Local energies of the antiferromagnetic Ising chain in a tilted field

Each site n ∈ ℤ has a spin ½, with Pauli matrices Xₙ, Yₙ, Zₙ, and

H = Σₙ [ZₙZₙ₊₁ − Xₙ − Zₙ].

Bound the ground-state energy per site, e, by Barta's inequality with Jastrow functions.

Bounds are rounded outwards (lower ones down, upper ones and ⟨H⟩ up). Gaps come from the printed bounds.

No off-diagonal element in the z basis is positive. The ground state is then nonnegative, so for any ψ > 0, e is an average of the local energy Hψ/ψ per site over configurations, and at least its minimum.

For ψ = 1 the local energy is −1 on the repeated pattern ↑, 1 on ↓, −2 on ↑↓, −5/3 on ↑↑↓ and −1.5 on ↑↑↑↓, and a search of all patterns finds nothing lower than −2.

For ψ = Πₙ u^((1/2) Zₙ) v^((1/2) ZₙZₙ₊₁), lowering Zₙ multiplies ψ by u⁻¹ v^(−Zₙ₋₁ − Zₙ₊₁) (with the values before the move).

pattern | local energy | at u = 3/2, v = 2/3
↑ | −u⁻¹v⁻² | −1.5000
↓ | 2 − uv⁻² | −1.3750
↑↓ | −1 − 0.5(u⁻¹v² + uv²) | −1.4815
↑↑↓ | −2/3 − (2/3)u⁻¹ − (1/3)uv² | −1.3333

Each piece of the local energy depends on at most three consecutive spins, so a configuration is a path through overlapping words, and the lowest is a cycle. The table shows a few, including the lowest from a search of them all, the pattern ↑, so e ≥ −1.5. In units of 1/216, the pieces that depend on a word's last spin and on none later add up to −324 on ↑↑↑, −144 on ↑↑↓, −576 on ↑↓↑, 108 on ↑↓↓, −144 on ↓↑↑, −64 on ↓↑↓, −756 on ↓↓↑, −297 on ↓↓↓. With V equal to −72 on ↑↑, −252 on ↑↓, 0 on ↓↑, −432 on ↓↓, adding V(word without its first spin) − V(word without its last) brings each to −324 or more.

For ψ = Πₙ u^((1/2) Zₙ) v^((1/2) ZₙZₙ₊₁) w^((1/2) ZₙZₙ₊₂), lowering Zₙ multiplies ψ by u⁻¹ v^(−Zₙ₋₁ − Zₙ₊₁) w^(−Zₙ₋₂ − Zₙ₊₂).

pattern | local energy | at u = 14/9, v = 9/14, w = 16/15
↑ | −u⁻¹v⁻²w⁻² | −1.3672
↓ | 2 − uv⁻²w⁻² | −1.3083
↑↓ | −1 − 0.5(u⁻¹v²w⁻² + uv²w⁻²) | −1.3993
↑↑↓ | −2/3 − (2/3)u⁻¹ − (1/3)uv²w² | −1.3390
↑↑↑↓ | −0.5 − 0.25(u⁻¹v⁻²w² + uv²w²) − 0.5u⁻¹w⁻² | −1.4078
↑↑↑↓↓↓ | 1/3 − (1/6)(u⁻¹v⁻²w² + uv⁻²w²) − (1/3)(u⁻¹ + u) | −1.40823

With words of five spins, the search finds no cycle below the pattern ↑↑↑↓↓↓, so e ≥ −1.4083.

A matrix-product state of bond dimension 16 gives e ≤ −1.3607. Each row below optimizes one factor for every product of z components of its type. The factors printed above were simplified, so a row of the same type can do better. A gap is the distance to −1.3607 as a fraction of |e| ≈ 1.3607.

products | factors | e ≥ | gap | some lowest patterns | ⟨H⟩ in ψ | time
one site | 1 | −2 | 47% | ↑↓ | −0.99999 | 0.01 s
pairs, distance ≤ 1 | 2 | −1.482 | 8.9% | ↑, ↓, ↑↓ | −1.344 | 0.01 s
pairs, distance ≤ 2 | 3 | −1.403 | 3.1% | ↓, ↑↓, ↑↑↑↓ | −1.3551 | 0.01 s
pairs, distance ≤ 3 | 4 | −1.398 | 2.7% | ↓, ↑↓, ↑↑↓ | −1.3577 | 0.01 s
pairs, distance ≤ 4 | 5 | −1.391 | 2.2% | ↓, ↑↓, ↑↑↓ | −1.3581 | 0.01 s
pairs, distance ≤ 5 | 6 | −1.391 | 2.2% | ↓, ↑↓, ↑↑↓ | −1.3581 | 0.02 s
pairs, distance ≤ 6 | 7 | −1.390 | 2.2% | ↓, ↑↑↓, ↑↑↑↓ | not computed | 0.07 s
degree ≤ 4, distance ≤ 4 | 15 | −1.371 | 0.76% | ↑, ↑↓, ↑↑↓ | −1.36034 | 0.06 s
degree ≤ 4, distance ≤ 5 | 26 | −1.3691 | 0.62% | ↑, ↓, ↑↓ | −1.36050 | 0.4 s

So local energies and that state give −1.3691 ≤ e ≤ −1.3607. The lower bound comes from the optimized factors of the row “degree ≤ 4, distance ≤ 5”, by a separate certificate that is not printed. For comparison, locally translation-invariant density matrices on six spins give e ≥ −1.3687 (0.1 s). Altogether, with those density matrices, −1.3687 ≤ e ≤ −1.3607.